Certifying the spin gap of a C₁₀H₁₀ hydrocarbon with one square in the Hubbard model

The molecule is C₁₀H₁₀, with the SMILES C=CC(C=C)=C1C=CC1=C. Its 10 carbons, numbered in that order, have one π orbital each, and the 10 bonds are 1–2–3–4–5, 6–7–8–9–10, 3–6 and 6–9. The Hamiltonian is H = −t Σ hᵢⱼ + U Σ nᵢ↑nᵢ↓, where hᵢⱼ = Σσ (c†ᵢσ cⱼσ + h.c.) hops along a bond. Here t = 1 and U = 6, so energies are in units of t.

For 10 π electrons in this finite lattice model, E(S) is the lowest energy with total spin S. Which spin lies lowest, and by how much?

Bounds are rounded outwards (lower ones down, upper ones up). Gaps and percentages come from the rounded numbers.

The Hückel levels are ±2.348, ±1.700, ±1, ±0.676 and ±0.371, so 10 free electrons close a shell below a gap of 0.742. Atom by atom, the frontier orbitals are (0.40, 0.15, −0.35, 0.15, 0.40, −0.43, 0.23, 0.51, −0.04, −0.10) at −0.371 and (0.40, −0.15, −0.35, −0.15, 0.40, 0.43, 0.23, −0.51, −0.04, 0.10) at 0.371. Atoms 1, 3, 5, 7 and 9 form one sublattice, against five in the other, so Lieb's theorem gives S = 0, but not the size of the gap. The table has the first four of the six possible spins.

S | multiplets | free electrons | E(S) ≤ (Lanczos vector)
0 | 19,404 | −12.19 | −4.128
1 | 29,700 | −11.45 | −3.919
2 | 12,375 | −10.10 | −3.375
3 | 1,925 | −8.10 | −2.734

The trial states suggest Δ = E(1) − E(0) ≈ 0.209, but a positive lower bound on Δ needs a lower bound on E(1) above −4.128. We minimize ⟨H⟩ over moments for which ⟨A†B⟩ is a positive semidefinite matrix, and verify the dual solution in interval arithmetic. The sector enters as ⟨A†Z⟩ = 0 for Z = Σnᵢ − 10 and the total Sᶻ − S and S⁺, which annihilate a multiplet's top state. Moments are averaged over particle–hole conjugation and the symmetry (1↔5, 2↔4). Rung 0 draws A and B from 1, cᵢσ, nᵢ, nᵢ↑nᵢ↓, cᵢ↑cᵢ↓ and the spins Sᵢ, and each later rung adds a family, all together with adjoints, spin-rotated images and i ↔ j.

rung | added | moments | seconds | E(0) ≥ | E(1) ≥ | Δ ≥ | Δ ≤
0 | – | 149 and 262 | 0.2 | −12.191 | −11.450 | −7.322 | 8.272
1 | nᵢ↓cᵢ↑ on the 10 atoms | 192 and 353 | 0.3 | −5.095 | −4.767 | −0.639 | 1.176
2 | Sᶻᵢcⱼ↑ + S⁻ᵢcⱼ↓ on the 10 bonds | 346 and 694 | 0.9 | −4.491 | −4.250 | −0.122 | 0.572
3 | Sᶻᵢcₖ↑ + S⁻ᵢcₖ↓ on the 11 pairs i, k two bonds apart | 629 and 1294 | 3.1 | −4.284 | −4.099 | 0.029 | 0.365
4 | nᵢcⱼ↑ on the 10 bonds | 933 and 1954 | 9.3 | −4.276 | −4.084 | 0.044 | 0.357
5 | Sᶻᵢ(nⱼ↓ − ½)cⱼ↑ + S⁻ᵢ(nⱼ↑ − ½)cⱼ↓ on the 10 bonds | 1326 and 2804 | 20 | −4.210 | −4.041 | 0.087 | 0.291
6 | c†ᵢσ cⱼσ′ and cᵢσ cⱼσ′ on the 10 bonds | 1482 and 3141 | 29 | −4.206 | −4.033 | 0.095 | 0.287
7 | three-site density matrices, ρ ⪰ 0 on the 13 connected triples | 1642 and 3524 | 42 | −4.190 | −3.998 | 0.130 | 0.271

Rung 3 is the first to prove Δ > 0, and the last bracket is 67% as wide as the expected gap. For the other spins, rung 2 without the condition on S⁺ gives E(S) ≥ −3.712 for all S ≥ 2. So the ground state is a singlet, and these bounds put every other spin at least 0.130 higher. The differences of each rung's two lower bounds, 0.328, 0.241, 0.185, 0.192, 0.169, 0.173 and 0.192 from rung 1 on, are only estimates. At rung 4, a rotation-invariant mixture with only ⟨S²⟩ ≥ 2 has 933 moments and gives E(1) ≥ −4.270, a loss of 0.186. Keeping Sᶻ = 1 but dropping the condition on S⁺ gives −4.087, a loss of 0.003.

Some uncertified moments at rung 7, beside the symmetry-averaged trial states', are:

moment | S = 0, optimum | S = 0, trial | S = 1, optimum | S = 1, trial
⟨Sᶻ₁⟩ | 0.000 | 0.000 | 0.202 | 0.224
⟨Sᶻ₂⟩ | 0.000 | 0.000 | −0.050 | −0.078
⟨Sᶻ₃⟩ | 0.000 | 0.000 | 0.135 | 0.177
⟨Sᶻ₆⟩ | 0.000 | 0.000 | 0.110 | 0.134
⟨Sᶻ₇⟩ | 0.000 | 0.000 | 0.037 | −0.016
⟨Sᶻ₈⟩ | 0.000 | 0.000 | 0.199 | 0.223
⟨Sᶻ₉⟩ | 0.000 | 0.000 | −0.040 | −0.075
⟨Sᶻ₁₀⟩ | 0.000 | 0.000 | 0.255 | 0.266
⟨h₁₂⟩ | 0.994 | 1.021 | 0.892 | 0.897
⟨h₂₃⟩ | 0.608 | 0.565 | 0.700 | 0.693
⟨h₃₆⟩ | 0.855 | 0.843 | 0.609 | 0.485
⟨h₆₇⟩ | 0.619 | 0.580 | 0.731 | 0.741
⟨h₆₉⟩ | 0.511 | 0.485 | 0.576 | 0.555
⟨h₇₈⟩ | 0.866 | 0.885 | 0.673 | 0.661
⟨h₈₉⟩ | 0.560 | 0.537 | 0.624 | 0.601
⟨h₉,₁₀⟩ | 0.944 | 0.971 | 0.794 | 0.815
electrons per orbital at −0.676 | 1.429 | 1.433 | 1.340 | 1.342
electrons per orbital at −0.371 | 1.313 | 1.325 | 1.157 | 1.115
electrons per orbital at 0.371 | 0.687 | 0.675 | 0.843 | 0.885
electrons per orbital at 0.676 | 0.571 | 0.567 | 0.660 | 0.658

For other values of U the first rungs give these lower bounds on Δ.

U | E(0) ≤ | E(1) ≤ | difference | rung 1 | rung 2 | rung 3 | rung 4
1 | −9.919 | −9.324 | 0.595 | 0.389 | 0.513 | 0.535 | 0.551
2 | −8.093 | −7.609 | 0.484 | −0.011 | 0.289 | 0.340 | 0.365
4 | −5.586 | −5.274 | 0.312 | −0.497 | −0.006 | 0.106 | 0.127
8 | −3.237 | −3.085 | 0.152 | −0.634 | −0.153 | 0.010 | 0.021
16 | −1.702 | −1.632 | 0.070 | −0.441 | −0.123 | 0.007 | 0.011